Delsarte–Yudin bounds for 68 axes on ℝP² with the Riesz repulsion 1/r⁵

N = 68 undirected axes in ℝ³ act as classical particles. Two at an angle θ have the distance r = sin θ. The energy E sums 1/r⁵ over all 2278 pairs, and E₀ is its minimum.

Bounds are rounded outwards (lower ones down, upper ones up). Gaps come from the printed bounds.

With t = cos²θ, a pair has f(t) = 1/(1 − t)^(5/2). The zonal polynomials of ℝP² are P₁ = (3t − 1)/2, P₂ = (35t² − 30t + 3)/8, P₃ = (231t³ − 315t² + 105t − 5)/16, P₄ = (6435t⁴ − 12012t³ + 6930t² − 1260t + 35)/128, P₅ = (46189t⁵ − 109395t⁴ + 90090t³ − 30030t² + 3465t − 63)/256, P₆ = (676039t⁶ − 1939938t⁵ + 2078505t⁴ − 1021020t³ + 225225t² − 18018t + 231)/1024, … By the addition theorem, each structure factor S_k = 1 + (1/34) Σ_pairs P_k(t) is a sum of squares. For h = Σ c_k P_k,
E = 2312 c₀ − 34 h(1) + Σ_pairs (f − h) + 34 Σ_(k≥1) c_k S_k,
so E₀ ≥ 2312 c₀ − 34 h(1) if h ≤ f and c₁, c₂, … ≥ 0.

Where should h touch f? The uniform moments are ⟨t^j⟩ = 1/3, 1/5, 1/7, 1/9, 1/11, 1/13, 1/15, 1/17, 1/19, … If S₁ to S_m vanished, a particle's 67 partners would have Σ t^j = 68⟨t^j⟩ − 1 = 65/3, 63/5, 61/7, 59/9, 57/11, 55/13, 53/15, 3, 49/19, … up to j = m. Rule m, the Gauss or Radau quadrature for these sums, puts w partners at each root t of a polynomial. As f's derivatives are nonnegative, its Hermite interpolant there is an h ≤ f. Each has c_k ≥ 0, and proves E₀ ≥ 34 Σ w f. The last column is the rule's own 1 + Σ w P_(m+1)(t), which no real configuration can make negative. The table skips some m, and its entries are calculated from the unrounded t and w.
m | polynomial | t (w) | f(t) | lower bound | S_(m+1)
1 | 201t − 65 | 0.323 (67) | 2.655 | 6049 | −24
2 | t(325t − 189) | 0 (29.74), 0.582 (37.26) | 1.000, 8.828 | 12194 | −20
3 | 1085t² − 900t + 87 | 0.112 (43.6), 0.718 (23.4) | 1.345, 23.63 | 20796 | −17
4 | t(1827t² − 1960t + 405) | 0 (18.98), 0.279 (31.96), 0.793 (16.05) | 1.000, 2.269, 51.54 | 31241 | −15
5 | 12243t³ − 16065t² + 5145t − 235 | 0.055 (31.16), 0.420 (24.06), 0.838 (11.78) | 1.151, 3.895, 94.77 | 42355 | −13
7 | 32175t⁴ − 57057t³ + 31185t² − 5355t + 140 | 0.032 (23.92), 0.260 (20.73), 0.600 (14.85), 0.882 (7.5) | 1.084, 2.123, 9.853, 209.8 | 60853 | −8.3
8 | t(48620t⁴ − 96525t³ + 63063t² − 15015t + 945) | 0 (10.76), 0.097 (20.38), 0.347 (17.12), 0.650 (12.21), 0.892 (6.53) | 1.000, 1.289, 2.902, 13.81, 258.4 | 66043 | −5.6
9 | 1062347t⁵ − 2297295t⁴ + 1711710t³ − 510510t² + 51975t − 819 | 0.019 (18.68), 0.163 (17.21), 0.407 (14.42), 0.677 (10.6), 0.896 (6.09) | 1.049, 1.561, 3.694, 16.92, 284.0 | 68253 | −1.1
10 | degree 6 | 0 (6.19), 0.039 (14.94), 0.183 (15.71), 0.418 (13.77), 0.681 (10.36), 0.896 (6.04) | 1.000, 1.105, 1.655, 3.866, 17.37, 286.6 | 68443 | 9.6
At m = 11, the rule has a root outside (0, 1). Rule 10 has S₁₂ = 3.2, S₁₃ = −7.1, S₁₄ = 4.4, S₁₅ = −2.6, S₁₆ = 2.6.

For an explicit h of degree 5, round the nodes to 0.1, 0.1, 0.4, 0.4, 0.8, 0.8 (doubled where h is tangent). Calculated unrounded and shown to 4 decimals, f's divided differences are
order 0: 1.3013, 1.3013, 3.5861, 3.5861, 55.9017, 55.9017
order 1: 3.6149, 7.6158, 14.9421, 130.789, 698.7712
order 2: 13.3366, 24.4208, 289.6174, 1419.9556
order 3: 36.9475, 378.8522, 2825.8456
order 4: 488.4353, 3495.7048
order 5: 4296.0993
h = 1.3013 + 3.6149(t − 0.1) + 13.3366(t − 0.1)² + 36.9475(t − 0.1)²(t − 0.4) + 488.4353(t − 0.1)²(t − 0.4)² + 4296.0993(t − 0.1)²(t − 0.4)²(t − 0.8)
= −3.7921 + 129.0844t − 1153.6625t² + 4403.1045t³ − 7244.5435t⁴ + 4296.0993t⁵
= 23.1237 + 98.5813 P₁ + 119.0144 P₂ + 103.4701 P₃ + 58.2898 P₄ + 23.8109 P₅.
Here f − h = (t − 0.1)²(t − 0.4)²(t − 0.8)² f⁽⁶⁾(ξ)/720 ≥ 0, h(1) = 426.29 and E₀ ≥ 38968.

Rule 10 violates S₁₃ ≥ 0. Linear programs go further, with h ≤ f proved in interval arithmetic.
degree | k > 10 held at S_k ≈ 0 | nearest shells t (w) with w ≥ 0.01, uncertified | lower bound | next S_k ≤ −0.002 (k ≤ 30) | seconds
13 | 13 | 0.425 (13), 0.682 (10.26), 0.896 (6.03) | 68482 | S₁₄ = −4.8 | 0.07
14 | 12, 13, 14 | 0.464 (8.27), 0.687 (9.81), 0.896 (5.99) | 68652 | S₁₅ = −4.7 | 0.07
15 | 12, 13, 14, 15 | 0.54 (4.21), 0.694 (8.93), 0.897 (5.93) | 68826 | S₁₆ = −4.0 | 0.07
16 | 12, 13, 14, 15, 16 | 0.599 (4.42), 0.704 (7.37), 0.897 (5.89) | 68966 | S₁₇ = −2.9 | 0.07
30 | 12, 13, 14, 15, 16, 17, 18, 21, 24, 25, 26, 27, 28 | 0.633 (5.7), 0.717 (5.45), 0.897 (5.85) | 69052 | – | 0.1

The best of 1000 numerical descents has, numerically, the point group C2h, 37 kinds of site and the Delaunay coordinations 5 (×7), 6 (×60), 7 (×1), with t from 5×10⁻⁷ to 0.914. Its verified energy gives 69052 ≤ E₀ ≤ 70713. Relative to the upper bound, the gap is 91% at degree 1, 83% at 2, 71% at 3, 56% at 4, 40% at 5, 14% at 7, 6.6% at 8, 3.5% at 9, 3.2% at 10, 3.2% at 13, 2.9% at 14, 2.7% at 15, 2.5% at 16 and 2.3% at 30.

Of the remaining gap of 1661, Σ (f − h) supplies 53.7% (all shares are uncertified, and from unrounded values). Here the trial's pairs are assigned to the relaxed optimum's nearest shell in t, for the first 7 of 12:
r | partners, relaxed | partners, trial | share of gap
0.320 | 5.85 | 5.85 | 50.7%
0.532 | 5.45 | 5.53 | 2.9%
0.606 | 5.70 | 5.62 | 0.1%
0.717 | 0.27 | 1.97 | under 0.1%
0.758 | 10.0 | 8.29 | under 0.1%
0.828 | 5.09 | 4.91 | under 0.1%
0.892 | 2.86 | 4.79 | under 0.1%
The S_k supply 46.3%, with 18.2% from those that the next table leaves out. Forbidding P_k at degree 30 adds the last column to the relative gap. A 0 means zero within the solvers' tolerance.
k | c_k | relaxed S_k | trial S_k | share of gap | loss
1 | 309 | 0 | 0.0012 | 0.7% | 94%
2 | 455 | 0 | 0.00075 | 0.7% | 87%
7 | 142 | 0 | 0.021 | 6.2% | 19%
8 | 63.9 | 0 | 0.025 | 3.2% | 10%
9 | 17.9 | 0 | 0.11 | 4.0% | 3.6%
10 | 0 | 1.2 | 1.9 | 0% | 0
11 | 0 | 8.0 | 6.3 | 0% | 0
12 | 6.74 | 0 | 0.51 | 7.1% | 0.56%
13 | 12.2 | 0 | 0.25 | 6.2% | 0.53%

No slack term can exceed the gap, so a ground state has every r ≥ 0.2 (by interval bounds on the last f − h; the trial's least is 0.293) and S₁ ≤ 1661/(34c₁) ≤ 0.16.